A Peierls distortion of the extended Hubbard model on the two-leg ladder at n = 1

Spin-½ electrons move on an infinite one-dimensional lattice with sites A, B, C and D in each cell. Each cell's bonds, with the far end's cell offset in brackets, are of two types:
  α (legs): A–C, B–D, C–A(1), D–B(1)
  β (rungs): A–B, C–D
Each site has three bonds.

  H = Σ_bonds [−t T_ij + V q_i q_j] + Σ_sites (U/2) q_i²,

with T_ij = Σ_σ (c†_iσ c_jσ + h.c.) and q_i = n_i − 1. Here t = 1, V = −0.5 and U = 12. There is n = 1 electron per site, and e is the ground-state energy per site. A static distortion multiplies t by 1 + u on A–C and B–D, and by 1 − u on C–A(1) and D–B(1), at an elastic cost Ku² per site, with |u| ≤ 1. For which K does the minimum of Φ = e(u) + Ku² provably lie at u ≠ 0, and where?

Bounds on e, Φ and |u| are rounded outwards (lower ones down, upper ones up), and the limits on K down. Gaps come from the printed numbers.

Lower bounds come from Anderson's argument. In a symmetry-averaged state equivalent terms have equal means, so one cell of H has the same mean as any cluster operator h with the same total coefficient for each type of term. That mean is at least the lowest level of h over all particle numbers. All sites are equivalent. At u ≠ 0 only the symmetries that keep the distortion count, so some types split. The coefficients are optimized on the sites A0 C0 D0 A1, and then on A0 B0 C0 D0 A1 B1 C1 D1, there with T_ij and S_i·S_j allowed on further pairs (S_i the spin at i), in 3 s a point. Sites are named by position, so B1 is site B of cell 1. Upper bounds are from matrix-product states of bond dimension up to 56. The gap between the two is given relative to the energy 0.2894 that the undistorted trial state gains over uncorrelated sites, filled at random so as to minimize just the on-site terms. These have energy 0.

At u = 0, with sites numbered from 1 as listed, the coefficients on four sites round to
  h = −4(T_12 + T_24)/2 − 2 T_23 + 2.41(q_1² + q_4²)/2 + 20.38 q_2² + 1.21 q_3² − 2(q_1 q_2 + q_2 q_4)/2 − q_2 q_3.
With 0, 1, 2, … electrons the lowest levels are about 21.00, 2.95, 0.37, −0.64, −1.586, −0.64, 0.37, 2.95, 21.00. The proved minimum gives e ≥ −1.5864/4 = −0.3966.

At u = 0.5, the coefficients on four sites round to
  h = −3 T_12 − T_24 − 2 T_23 + 3.94 q_1² + 20.01 q_2² + 0.06 q_3² − 0.01 q_4² − q_1 q_2 − q_2 q_4 − q_2 q_3.
The levels are about 21.00, 3.12, −1.69, −1.862, −1.858, −1.862, −1.69, 3.12, 21.00. The proved minimum gives e ≥ −1.8618/4 ≥ −0.4655. A separate certificate, not shown, has less rounded coefficients, and its own minimum over all particle numbers gives −0.4646.

The table's other lower bounds, including all those on 8 sites, come from separate certificates that are not shown. Unless stated otherwise, what follows uses the better lower bound in each row.
u | lower bound, 4 sites | lower bound, 8 sites | upper bound | gap
0 | −0.3966 | −0.3045 | −0.2894 | 5.2%
0.1 | −0.3991 | −0.3092 | – | –
0.2 | −0.4063 | −0.3216 | −0.3096 | 4.1%
0.3 | −0.4197 | −0.3413 | −0.3321 | 3.2%
0.4 | −0.4395 | −0.3672 | −0.3606 | 2.3%
0.5 | −0.4646 | −0.3984 | −0.3938 | 1.6%
0.6 | −0.4952 | −0.4341 | −0.4310 | 1.1%
0.8 | −0.5738 | −0.5173 | −0.5164 | 0.31%
1 | −0.6710 | −0.6147 | – | –

The lattice distorts if some trial state has Φ below the lower bound at u = 0:
  u = 0.2: (−0.3045 + 0.3096)/0.2² proves it for K < 0.127
  u = 0.3: (−0.3045 + 0.3321)/0.3² proves it for K < 0.306
  u = 0.4: (−0.3045 + 0.3606)/0.4² proves it for K < 0.350
  u = 0.5: (−0.3045 + 0.3938)/0.5² proves it for K < 0.357
  u = 0.6: (−0.3045 + 0.4310)/0.6² proves it for K < 0.351
  u = 0.8: (−0.3045 + 0.5164)/0.8² proves it for K < 0.331
So u ≠ 0 for every K < 0.357. The bound from four sites would reach K < 0.187. If the trial energy at u = 0 were exact, the limit would be 0.505.

A symmetry reverses u, and e is concave in u since H is linear in it. So between grid points e lies above the chords of the lower bounds. At K = 0.29 the best trial state has Φ ≤ −0.5164 + 0.29 × 0.8² ≤ −0.3308.
range of u | slope of the chord | Φ is at least | verdict
0 to 0.1 | −0.047 | −0.3065 | excluded
0.1 to 0.2 | −0.124 | −0.3100 | excluded
0.2 to 0.3 | −0.197 | −0.3152 | excluded
0.3 to 0.4 | −0.259 | −0.3208 | excluded
0.4 to 0.5 | −0.312 | −0.3259 | excluded
0.5 to 0.6 | −0.357 | −0.3297 | excluded
0.6 to 0.8 | −0.416 | −0.3337 | possible
0.8 to 1 | −0.487 | −0.3322 | possible
Solving for the crossings, and rounding outwards, leaves 0.61 ≤ |u| ≤ 0.91.

At K = 0.2, u = 0.8 gives Φ ≤ −0.3884, which leaves 0.79 ≤ |u| ≤ 1. At K = 0.6, u = 0 gives Φ ≤ −0.2894, which leaves |u| ≤ 0.29. At K = 2, u = 0 gives Φ ≤ −0.2894, which leaves |u| ≤ 0.1.